Delsarte–Yudin bounds for 19 pure states on ℂP³ with the soft-core repulsion 1/(1 + (r/0.8)⁶)

N = 19 pure states of a system with 4 levels act as classical particles. Unit vectors x and y have the distance r = √(1 − |⟨x,y⟩|²). The energy E sums 1/(1 + (r/0.8)⁶) over all 171 pairs, and E₀ is its minimum. Particles may coincide.

Bounds are rounded outwards (lower ones down, upper ones up). Gaps and the slack on the trial come from the printed bounds.

Write 1/(1 + (r/0.8)⁶) as f(t), with t = |⟨x,y⟩|². The zonal polynomials of ℂP³ are P₁ = (4t − 1)/3, P₂ = (15t² − 10t + 1)/6, P₃ = (56t³ − 63t² + 18t − 1)/10, P₄ = (210t⁴ − 336t³ + 168t² − 28t + 1)/15, P₅ = (792t⁵ − 1650t⁴ + 1200t³ − 360t² + 40t − 1)/21, … By the addition theorem, each structure factor S_k = 1 + (2/19) Σ_pairs P_k(t) is a sum of squares. For h = Σ c_k P_k,
E = 180.5 c₀ − 9.5 h(1) + Σ_pairs (f − h) + 9.5 Σ_(k≥1) c_k S_k,
so E₀ ≥ 180.5 c₀ − 9.5 h(1) if h ≤ f and c₁, c₂, … ≥ 0. Numerically f = 0.412 + 0.748 P₁ + 0.159 P₂ − 0.290 P₃ − 0.139 P₄ + 0.0644 P₅ + 0.0605 P₆ + … The negative P₃ term rules out h = f.

Linear programs find h, and interval arithmetic proves h ≤ f. The dual optimum (uncertified) gives a particle w partners at each contact point t, and its first negative S_k shows the least degree worth trying next.
degree | t (w) with w ≥ 0.01 | f(t) | lower bound | next S_k ≤ −0.002 (k ≤ 14) | seconds
1 | 0.194 (17.7), 1 (0.33) | 0.334, 1 | 59.075 | – | 0.04

The best of 300 descents puts the particles on 14 sites, to within r = 0.02: 5 sites holding 2 and 9 sites holding 1. Between sites t runs from 0.13 to 0.265. Its S_k start 0.0061, 0.59, 2.4, 1.2, 1.5, 1.7. Its verified energy gives 59.075 ≤ E₀ ≤ 59.293. Random positions average 70.45, so the correlation energy (the amount that the upper bound saves) is 11.16. Relative to the correlation energy, the gap is 2.0% at degree 1.

A short certificate is exactly
h = 0.3799 + 0.62 P₁,
with h ≤ f proved on 10 subintervals. It has h(1) = 0.9999 against f(1) = 1, so E₀ ≥ 59.072. Its slack on the trial is 0.221. From unrounded values, S₁ supplies 16.5% of that. The table shares out the rest, assigning the trial's pairs to the nearest local minimum of f − h.
t | P₁ | f | h | pairs | share of slack
0.194 | −0.075 | 0.3336 | 0.3336 | 166 | 83.3%
1 | 1 | 1.0000 | 0.9999 | 5 | 0.2%

The same h gives E₀ ≥ 0.18995N² − 0.49995N for every N.
N | lower | trial's sites × occupancy | upper
17 | 46.396 | 1×2 + 15×1 | 46.524
18 | 52.544 | 2×2 + 14×1 | 52.762
19 | 59.072 | 5×2 + 9×1 | 59.293
20 | 65.981 | 6×2 + 8×1 | 66.176
21 | 73.269 | 8×2 + 5×1 | 73.470

Must particles come close? If all pairs have r ≥ r₀, h ≤ f is only needed there, and degree 14 gives E ≥ 59.146 for r₀ = 0.2, E ≥ 59.242 for r₀ = 0.3 and E ≥ 59.404 for r₀ = 0.4. The last exceeds the upper bound, so every ground state has a pair with r < 0.4.